From D towards DQG, one inequality at a time: dimethyl peroxide (CH₃OOCH₃) with its C1–O1–O2–C2 dihedral at 30°, (6e, 6o)

The model geometry is C2, with these bond lengths in Å: C1–O1, C2–O2 1.40; O1–O2 1.42; C1–H1, C2–H6 1.10; C1–H2, C2–H5 1.09; C1–H3, C2–H4 1.09. Angles: O2–O1–C1 110°, H1–C1–O1 112°, H2–C1–O1 111°, H3–C1–O1 104°. Dihedrals: C2–O2–O1–C1 113°, O2–O1–C1–H1 −63°, H2–C1–O1–O2 60°, H3–C1–O1–O2 179°. From there the two halves turn rigidly about O1–O2, until the dihedral C1–O1–O2–C2 is 30°. H is the Coulomb Hamiltonian of 6 electrons in the 6 natural orbitals of a ¹A CASSCF/6-31G solution, with 14 inner orbitals (7 a, 7 b) kept full. This finite model is defined by its integrals in double precision, and its lower bounds say nothing about the continuum.

Orbitals (C2 labels; main atomic weights):
1 (b): σ(C1–H2, C2–H5); C 2p 44%, H2/H5 1s 43%
2 (a): σ(C1–H2, C2–H5); C 2p 46%, H2/H5 1s 44%
3 (a): σ(O1–O2); O 2p 96%
4 (b): σ*(O1–O2); O 2p 85%, O 2s 11%
5 (a): σ*(C1–H2, C2–H5); H2/H5 1s 53%, C 2p 29%
6 (b): σ*(C1–H2, C2–H5); H2/H5 1s 54%, C 2p 30%

The determinant Φ with occupations |222000⟩ lies at −228.6950 hartree. E is H's lowest singlet eigenvalue, in millihartree (mEh) from there, and −E will be called the correlation energy. Starting from the D lower bound, how much does each short violated inequality of type Q or G buy?

Energy bounds are rounded outwards (lower ones down, upper ones up). The gaps and percentages that follow come from the printed numbers.

⟨H⟩ is linear in the one- and two-electron density matrices (the moments), so its minimum under conditions that every state obeys is a lower bound, here certified in interval arithmetic. The minimizing moments are called the optimum. With annihilators a, occupations n = a†a and their total N, ⟨B†B⟩ ≥ 0 for any linear combination B of monomials aa (D), a†a† (Q) or a†a (G). The moments are spin-invariant, and obey the sum rules ⟨X(N − 6)⟩ = ⟨XS_z⟩ = 0 for X = 1 or a†a.

Full CI (92 ¹A functions) gives a state Ψ with the leading weights |222000⟩ 0.950, |220200⟩ 0.032, |112011⟩ 0.0085, |202002⟩ 0.0023, |202020⟩ 0.0022, |022020⟩ 0.0021 and occupations 1.982, 1.982, 1.935, 0.065, 0.018, 0.018. Ψ proves E ≤ −76.5253 and is numerically exact, so a lower bound's gap to that is its own slack. D gives E ≥ −1708.9, a gap of 2133% of the correlation energy, and DQG gives E ≥ −76.6174 (0.12%, in 0.07 s). Each step below finds a few monomials that expose a violation in the last optimum, imposes the condition on all their combinations (a small block of its matrix), and minimizes again. Progress is given as a share of the way from D to DQG. Moments are uncertified, and those of the D optimum include the occupations 2.997, 2.980, 0.019, 0.002, 0.001, 0.001.

Step 1. The optimum violates G on orbitals 1, 2 [σ(C1–H2, C2–H5)]. Take B₁ = a†₂↑a₁↓ and B₂ = a†₁↑a₂↓.
rounded mean of | Ψ | D
B₁†B₁ = n₁↓(1−n₂↑) = n₁↓ − n₁↓n₂↑ | 0.005 | 0.010
B₂†B₂ = (1−n₁↑)n₂↓ = n₂↓ − n₁↑n₂↓ | 0.004 | 0.001
B₁†B₂ = a†₁↓a₂↑a†₁↑a₂↓ = −a†₁↑a†₁↓a₂↓a₂↑ | −0.004 | 2.977
In the last column the cross term's size exceeds the Cauchy–Schwarz limit √(0.010×0.001) = 0.003. For B = B₁ − B₂, ⟨B†B⟩ = 0.010 + 0.001 − 2×2.977 = −5.943, against 0.017 in Ψ. Then E ≥ −1338.9, up by 370.0, and 23% of the way.

Step 2. The optimum violates Q on orbital 3 [σ(O1–O2)]. For B = a†₃↑a†₃↓, B†B = (1−n₃↑)(1−n₃↓) = 1 − n₃↑ − n₃↓ + n₃↑n₃↓ has the mean 0.032 in Ψ, but −1.232 in that optimum. Then E ≥ −900.9, up by 438.0, and 50% of the way.

Step 3. The optimum violates G on orbitals 2 [σ(C1–H2, C2–H5)] and 3 [σ(O1–O2)]. Take B₁ = a†₂↑a₂↓ and B₂ = a†₃↑a₂↓.
rounded mean of | Ψ | after step 2
B₁†B₁ = (1−n₂↑)n₂↓ = n₂↓ − n₂↑n₂↓ | 0.005 | −0.074
B₂†B₂ = n₂↓(1−n₃↑) = n₂↓ − n₂↓n₃↑ | 0.032 | −0.161
B₁†B₂ = −n₂↓a†₃↑a₂↑ | 0.000 | 1.065
The last column's −0.161 for B₂ is already impossible, and the cross term makes it worse. For B = B₁ − B₂, ⟨B†B⟩ = −0.074 − 0.161 − 2×1.065 = −2.365, against 0.037 in Ψ. Then E ≥ −866.2, up by 34.7, and 52% of the way.

Step 4. The optimum violates G on orbitals 1, 2 [σ(C1–H2, C2–H5)], 3 [σ(O1–O2)] and 4 [σ*(O1–O2)]. Take B₁ = a†₄↓a₃↓ and B₂ = a†₁↑a₂↑.
rounded mean of | Ψ | after step 3
B₁†B₁ = n₃↓(1−n₄↓) = n₃↓ − n₃↓n₄↓ | 0.967 | 0.530
B₂†B₂ = (1−n₁↑)n₂↑ = n₂↑ − n₁↑n₂↑ | 0.009 | −0.224
B₁†B₂ = a†₃↓a₄↓a†₁↑a₂↑ = a†₁↑a†₃↓a₄↓a₂↑ | 0.000 | 1.027
The last column's −0.224 for B₂ is already impossible, and the cross term makes it worse. For B = B₁ − B₂, ⟨B†B⟩ = 0.530 − 0.224 − 2×1.027 = −1.748, against 0.976 in Ψ. Then E ≥ −807.1, up by 59.1, and 55% of the way.

Step 5. The optimum violates G on orbitals 1, 2 [σ(C1–H2, C2–H5)], 3 [σ(O1–O2)] and 4 [σ*(O1–O2)]. Take B₁ = a†₁↑a₃↓ and B₂ = a†₂↑a₄↓.
rounded mean of | Ψ | after step 4
B₁†B₁ = (1−n₁↑)n₃↓ = n₃↓ − n₁↑n₃↓ | 0.008 | −0.050
B₂†B₂ = (1−n₂↑)n₄↓ = n₄↓ − n₂↑n₄↓ | 0.000 | −0.169
B₁†B₂ = a†₃↓a₁↑a†₂↑a₄↓ = −a†₂↑a†₃↓a₄↓a₁↑ | 0.000 | −0.805
The last column's −0.169 for B₂ is already impossible, and the cross term makes it worse. For B = B₁ + B₂, ⟨B†B⟩ = −0.050 − 0.169 − 2×0.805 = −1.829, against 0.008 in Ψ. Then E ≥ −689.2, up by 117.9, and 62% of the way.

Step 6. The optimum violates G on orbitals 1, 2 [σ(C1–H2, C2–H5)] and 3 [σ(O1–O2)]. Take B₁ = a†₂↓a₁↓ and B₂ = a†₁↑a₃↑.
rounded mean of | Ψ | after step 5
B₁†B₁ = n₁↓(1−n₂↓) = n₁↓ − n₁↓n₂↓ | 0.009 | 0.046
B₂†B₂ = (1−n₁↑)n₃↑ = n₃↑ − n₁↑n₃↑ | 0.009 | −0.171
B₁†B₂ = a†₁↓a₂↓a†₁↑a₃↑ = −a†₁↑a†₁↓a₃↑a₂↓ | 0.000 | −0.688
The last column's −0.171 for B₂ is already impossible, and the cross term makes it worse. For B = B₁ + B₂, ⟨B†B⟩ = 0.046 − 0.171 − 2×0.688 = −1.501, against 0.018 in Ψ. Then E ≥ −668.9, up by 20.3, and 64% of the way.

Step 7. The optimum violates G on orbitals 1 [σ(C1–H2, C2–H5)] and 4 [σ*(O1–O2)]. For B = a†₁↑a₄↓, B†B = (1−n₁↑)n₄↓ = n₄↓ − n₁↑n₄↓ has the rounded mean 0.000 in Ψ, but −0.497 in that optimum. Then E ≥ −600.6, up by 68.3, and 68% of the way.

Step 8. The optimum violates Q on orbitals 1, 2 [σ(C1–H2, C2–H5)]. For B = a†₁↑a†₂↓, B†B = (1−n₁↑)(1−n₂↓) = 1 − n₁↑ − n₂↓ + n₁↑n₂↓ has the mean 0.004 in Ψ, but −0.488 in that optimum. Then E ≥ −344.7, up by 255.9, and 84% of the way.

Step 9. The optimum violates Q on orbitals 2 [σ(C1–H2, C2–H5)] and 3 [σ(O1–O2)]. Take B₁ = a†₂↑a†₂↓ and B₂ = a†₃↑a†₃↓.
rounded mean of | Ψ | after step 8
B₁†B₁ = (1−n₂↑)(1−n₂↓) = 1 − n₂↑ − n₂↓ + n₂↑n₂↓ | 0.005 | 0.005
B₂†B₂ = (1−n₃↑)(1−n₃↓) = 1 − n₃↑ − n₃↓ + n₃↑n₃↓ | 0.032 | 0.000
B₁†B₂ = a₂↓a₂↑a†₃↑a†₃↓ = a†₃↑a†₃↓a₂↓a₂↑ | 0.000 | −0.642
In the last column B₂ has a mean square of about zero, which by Cauchy–Schwarz leaves no room for such a cross term. For B = B₁ + B₂, ⟨B†B⟩ = 0.005 + 0.000 − 2×0.642 = −1.279, against 0.037 in Ψ. Then E ≥ −343.9, up by 0.8, and 84% of the way.

Step 10. The optimum violates Q on orbitals 1 [σ(C1–H2, C2–H5)] and 3 [σ(O1–O2)]. Take B₁ = a†₃↑a†₃↓ and B₂ = a†₁↑a†₁↓.
rounded mean of | Ψ | after step 9
B₁†B₁ = (1−n₃↑)(1−n₃↓) = 1 − n₃↑ − n₃↓ + n₃↑n₃↓ | 0.032 | 0.000
B₂†B₂ = (1−n₁↑)(1−n₁↓) = 1 − n₁↑ − n₁↓ + n₁↑n₁↓ | 0.004 | −0.052
B₁†B₂ = a₃↓a₃↑a†₁↑a†₁↓ = a†₁↑a†₁↓a₃↓a₃↑ | 0.000 | −0.746
The last column's −0.052 for B₂ is already impossible, and the cross term makes it worse. For B = B₁ + B₂, ⟨B†B⟩ = 0.000 − 0.052 − 2×0.746 = −1.544, against 0.036 in Ψ. Then E ≥ −338.8, up by 5.1, and 84% of the way.

Some later steps, taken in the same way:
step | type | the block's lowest eigenvalue | E ≥ | of the way | gap over −E
15 | Q | −0.17 | −219.1 | 91% | 186%
20 | G | −0.11 | −206.3 | 92% | 170%
30 | G | −0.041 | −154.9 | 95% | 102%
40 | Q | −0.036 | −143.7 | 96% | 88%

At step 10, withdrawing the block of step 1, 2, 3, 4, 5, 6, 7, 8, 9 or 10 would cost 403.3, under 0.1, 38.1, 7.7, 35.2, 23.4, under 0.1, 260.5, 1.5 or 5.1 mEh. After step 40, the whole matrices still have an eigenvalue of −0.096 in Q and −0.20 in G.